Cutting a C₂₂H₁₆ hydrocarbon with four hexagons into fragments: lower bounds in the Hubbard model

The molecule is C₂₂H₁₆, with the SMILES C=C(c1ccccc1)c1ccc2cc3ccccc3cc2c1. Its 22 carbons, numbered in that order, have one π orbital each, and the 25 bonds are 1–2–…–8, 9–10–…–22, 2–9, 3–8, 9–22, 12–21 and 14–19. The Hamiltonian is H = −t Σ hᵢⱼ + U Σ nᵢ↑nᵢ↓, where hᵢⱼ = Σσ (c†ᵢσ cⱼσ + h.c.) hops along a bond. Here t = 1 and U = 4, so energies are in units of t.

We bound E₀, the lowest energy of this finite lattice model with 22 π electrons, using interacting pieces of at most six atoms.

Bounds are rounded outwards (lower ones down, upper ones up), unless marked “about”. Gaps and percentages come from the printed numbers.

From above, the best determinant found, which breaks spin symmetry with |n↑ − n↓| up to 0.88, gives −11.536 and a matrix-product state of bond dimension 300 gives E₀ ≤ −14.138, with a hopping energy of −24.2. For a lower bound, put xᵢ = nᵢ − 1 and qᵢ = xᵢ²/2. Since Σxᵢ = 0, the on-site terms equal 4Σqᵢ. If H is cut into pieces, E₀ is at least the sum of their lowest eigenvalues, each taken over all electron numbers N and spins S (Anderson's bound).

Start with the bonds. Each term is shared equally among those of the 25 pieces that contain it. Like pieces share a row.

piece | how many | N, S | energy ≥
−h₁₂ + 4q₁ + (4/3)q₂ | 1 | 2, 0 | −1.0704
−h₂₃ + (4/3)(q₂ + q₃) | 4 | 2, 0 | −1.4416
−h₃₄ + (4/3)q₃ + 2q₄ | 12 | 2, 0 | −1.3334
−h₄₅ + 2(q₄ + q₅) | 8 | 2, 0 | −1.2361

So E₀ ≥ −1.0704 − 4×1.4416 − 12×1.3334 − 8×1.2361 = −32.7264. The pieces' ground states disagree: ⟨q₂⟩ is 0.111 in {1, 2} but 0.171 in {2, 9} (the symmetry-averaged trial state has 0.117). Moving a little of a term to the piece where it contributes the higher energy raises the sum.

The next table tunes the shares, then adds a free-electron piece that spans the whole graph (its minimum is −Σ|one-electron levels|), and then lets overlapping pieces trade terms Sᵢ·Sⱼ, xᵢxⱼ and longer hops that cancel in the sum. A piece that lies inside a larger one is dropped. A linking piece is a bond that those rings miss, with its neighbours if that makes at most six.

pieces | how many | atoms in each | equal | tuned | free piece | trades | gap/hopping energy | seconds
bonds | 25 | 2 | −32.73 | −32.63 | −24.92 | −24.92 | 45% | 5.3
stars (an atom and its neighbours) | 21 | 3–4 | −19.56 | −17.01 | −17.01 | −16.89 | 11% | 7.5
connected triples | 35 | 3 | −21.55 | −19.59 | −19.24 | −19.20 | 21% | 15
hexagons with linking pieces | 6 | 6 | −17.28 | −16.57 | −16.55 | −16.38 | 9.3% | 24
connected sets of four | 55 | 4 | −21.24 | −16.61 | −16.61 | −16.03 | 7.8% | 95
bonds with all their neighbours | 24 | 4–6 | −19.09 | −16.13 | −16.13 | −15.57 | 5.9% | 70

For the bonds with all their neighbours, the three steps remove 60%, 0% and 11% of the equal shares' gap. The connected sets of four end above the hexagons with linking pieces, although the latter have up to six atoms. Without the free piece, the tuned bonds do worse than simply dropping U, which gives about −30.13.

Here is a whole certificate on the hexagons with linking pieces, with the shares from the column “tuned” rounded. A piece's slack is its mean in the trial state less its bound.

piece | copies | N, S | energy ≥ | slack
−0.5(h₁₂ + h₃₄ + h₃₈) − 0.8h₂₃ − 0.3h₂₉ + 2(q₁ + q₂) + 3.8q₃ + 0.2(q₄ + q₈) − 0.1q₉ | 1 | 6, 0 | −1.610 | 0.196
−0.5(h₁₂ + h₉,₁₀) − 0.2h₂₃ − 0.7h₂₉ − 0.4h₉,₂₂ + 2(q₁ + q₂) − 0.1q₃ + 3.4q₉ + 0.3q₁₀ + 0.1q₂₂ | 1 | 5, 1/2 or 7, 1/2 | −1.404 | 0.181
−0.5(h₃₄ + h₃₈) − (h₄₅ + h₅₆ + h₆₇ + h₇₈) + 0.3q₃ + 3.8(q₄ + q₈) + 4(q₅ + q₆ + q₇) | 1 | 6, 0 | −3.101 | 0.086
−0.5h₉,₁₀ − 0.6(h₉,₂₂ + h₁₂,₂₁) − (h₁₀,₁₁ + h₁₁,₁₂ + h₂₁,₂₂) + 0.7q₉ + 3.7q₁₀ + 4q₁₁ + 2.3(q₁₂ + q₂₁) + 3.9q₂₂ | 1 | 6, 0 | −3.189 | 0.646
−(h₁₂,₁₃ + h₁₃,₁₄ + h₁₉,₂₀ + h₂₀,₂₁) − 0.4(h₁₂,₂₁ + h₁₄,₁₉) + 1.7(q₁₂ + q₂₁) + 4(q₁₃ + q₂₀) + 1.8(q₁₄ + q₁₉) | 1 | 6, 0 | −3.581 | 0.790
−(h₁₄,₁₅ + h₁₅,₁₆ + h₁₆,₁₇ + h₁₇,₁₈ + h₁₈,₁₉) − 0.6h₁₄,₁₉ + 2.2(q₁₄ + q₁₉) + 4(q₁₅ + q₁₆ + q₁₇ + q₁₈) | 1 | 6, 0 | −3.718 | 0.566

So E₀ ≥ −1.610 − 1.404 − 3.101 − 3.189 − 3.581 − 3.718 = −16.603. The slacks add up to 2.465, which is this certificate's gap, and 32% of that lies in the piece on {12, 13, 14, 19, 20, 21}. The best entry in the table of all the cuts gives −15.57 ≤ E₀ ≤ −14.138.